A sum of squares for a multi-spin Ising model in a transverse field on an infinite decorated chain of three sites per cell

Each site has a spin ½ with Pauli matrices X, Y, Z, and a string is a product of these. H is the sum of h over all shifts of the site numbers by multiples of 3. Enclose the ground-state energy per cell, e₀, for
  (a) h = −3Z₁Z₂Z₄ − 3Z₁Z₄Z₅ − 2X₁ − 2X₂ − 2X₃
  (b) h = Z₁Z₂Z₄ + 2Z₁Z₄Z₅ − 2X₁ − X₂ − X₃

Bounds are rounded outwards (lower ones down, upper ones up). Unless stated otherwise, percentages come from the rounded numbers as printed.

(a) Giving each term its own lowest eigenvalue, e₀ ≥ −12. The aim is to write the energy as a constant plus squares A†A, whose means cannot be negative. H is unchanged by shifts. Average the ground state over them, and write ≃ between operators that then have equal means. In A†A, two strings with real coefficients leave a cross term only if they commute, and a relative factor i reverses that. Take
  A₁ = 5 − 3X₂ + 2iZ₁Z₄Y₅ − 5Z₂Z₅
    A₁†A₁ = 63 − 30X₂ − 50Z₂Z₅ − 20Z₁Z₂Z₄X₅
  A₂ = 6 − 9Z₁Z₂Z₄ − 3X₅ + 4iY₁Z₂Z₄ − 3iZ₁Z₄Y₅ + 5Z₂Z₅
    A₂†A₂ = 176 − 108Z₁Z₂Z₄ − 36X₅ + 60Z₂Z₅ + 24Z₁Z₂Z₄X₅ − 72X₁ − 108Z₁Z₄Z₅ ≃ 176 − 108Z₁Z₂Z₄ − 36X₂ + 60Z₂Z₅ + 24Z₁Z₂Z₄X₅ − 72X₁ − 108Z₁Z₄Z₅
Let W = 6A₁†A₁ + 5A₂†A₂, and compare it with the energy term by term:
operator | coefficient in W | in 180h
Z₁Z₂Z₄ | 5·(−108) = −540 | −540
Z₁Z₄Z₅ | 5·(−108) = −540 | −540
X₁ | 5·(−72) = −360 | −360
X₂ | 6·(−30) + 5·(−36) = −360 | −360
X₃ | 0 | −360
Z₂Z₅ | 6·(−50) + 5·60 = 0 | 0
Z₁Z₂Z₄X₅ | 6·(−20) + 5·24 = 0 | 0
1 | 6·63 + 5·176 = 1258 | 0
So 180h ≃ W − 1258 − 360X₃. As ⟨W⟩ ≥ 0 and no string's mean exceeds 1 in size, e₀ ≥ (−1258 − 360)/180 = −809/90 ≥ −8.9889.

For an upper bound, take these blocks side by side (unnormalized, with Z = 1 on ↑), repeated every three sites:
  |↑⟩ + 7|↓⟩ on site 1, with ⟨X₁⟩ = 7/25, ⟨Z₁⟩ = −24/25
  6|↑⟩ + |↓⟩ on site 2, with ⟨X₂⟩ = 12/37, ⟨Z₂⟩ = 35/37
  |↑⟩ + |↓⟩ on site 3, with ⟨X₃⟩ = 1
A term's mean is the product of its parts' means in the blocks. This gives ⟨h⟩ = −3·(−24/25)·(35/37)·(−24/25) − 3·(−24/25)·(−24/25)·(35/37) − 2·(7/25) − 2·(12/37) − 2 ≤ −8.4393.

Hence −8.9889 ≤ e₀ ≤ −8.4393, a gap of 6.5% of the trial energy's depth below the spectrum's mean (at 0). A ring of 12 sites gives −8.537 (uncertified). Of the unrounded lower bound's slack in that ring, in shares rounded to add up, the squares in turn hold 21%, 79%, and the leftover terms 0%.

(b) Term by term, e₀ ≥ −7. Average as before. Take
  A₁ = 3Y₁Z₂Z₄ − 4Y₁Z₄Z₅ + 3Z₁Z₄Y₅ − 2iZ₂Z₅
    A₁†A₁ = 38 − 24Z₂Z₅ − 24X₁X₅ + 12Z₁Z₂Z₄X₅
  A₂ = 4 + Z₁Z₂Z₄ + 2Z₁Z₄Z₅ − 2X₁ − X₅
    A₂² = 26 + 8Z₁Z₂Z₄ + 16Z₁Z₄Z₅ − 16X₁ − 8X₅ + 4Z₂Z₅ − 2Z₁Z₂Z₄X₅ + 4X₁X₅ ≃ 26 + 8Z₁Z₂Z₄ + 16Z₁Z₄Z₅ − 16X₁ − 8X₂ + 4Z₂Z₅ − 2Z₁Z₂Z₄X₅ + 4X₁X₅
Let W = A₁†A₁ + 6A₂²:
operator | in W | in 48h
Z₁Z₂Z₄ | 6·8 = 48 | 48
Z₁Z₄Z₅ | 6·16 = 96 | 96
X₁ | 6·(−16) = −96 | −96
X₂ | 6·(−8) = −48 | −48
X₃ | 0 | −48
Z₂Z₅ | −24 + 6·4 = 0 | 0
X₁X₅ | −24 + 6·4 = 0 | 0
Z₁Z₂Z₄X₅ | 12 + 6·(−2) = 0 | 0
1 | 38 + 6·26 = 194 | 0
So 48h ≃ W − 194 − 48X₃. Thus e₀ ≥ (−194 − 48)/48 = −121/24 ≥ −5.0417.

For an upper bound, take these blocks side by side, repeated every three sites:
  |↑↓⟩ + |↓↑⟩ + 6|↓↓⟩ on sites 1 and 5, with ⟨X₁⟩ = ⟨X₅⟩ = 6/19, ⟨Z₁⟩ = ⟨Z₅⟩ = −18/19, ⟨Z₁Z₅⟩ = 17/19
  |↑⟩ + |↓⟩ on site 3, with ⟨X₃⟩ = 1
This gives ⟨h⟩ = (−18/19)·(−18/19)·(−18/19) + 2·(17/19)·(−18/19) − 2·(6/19) − 6/19 − 1 ≤ −4.4929.

Hence −5.0417 ≤ e₀ ≤ −4.4929, a gap of 12% of the trial energy's depth below the spectrum's mean (at 0). A ring of 12 sites gives −4.679. The squares hold 47%, 53%, and the leftover terms 0%.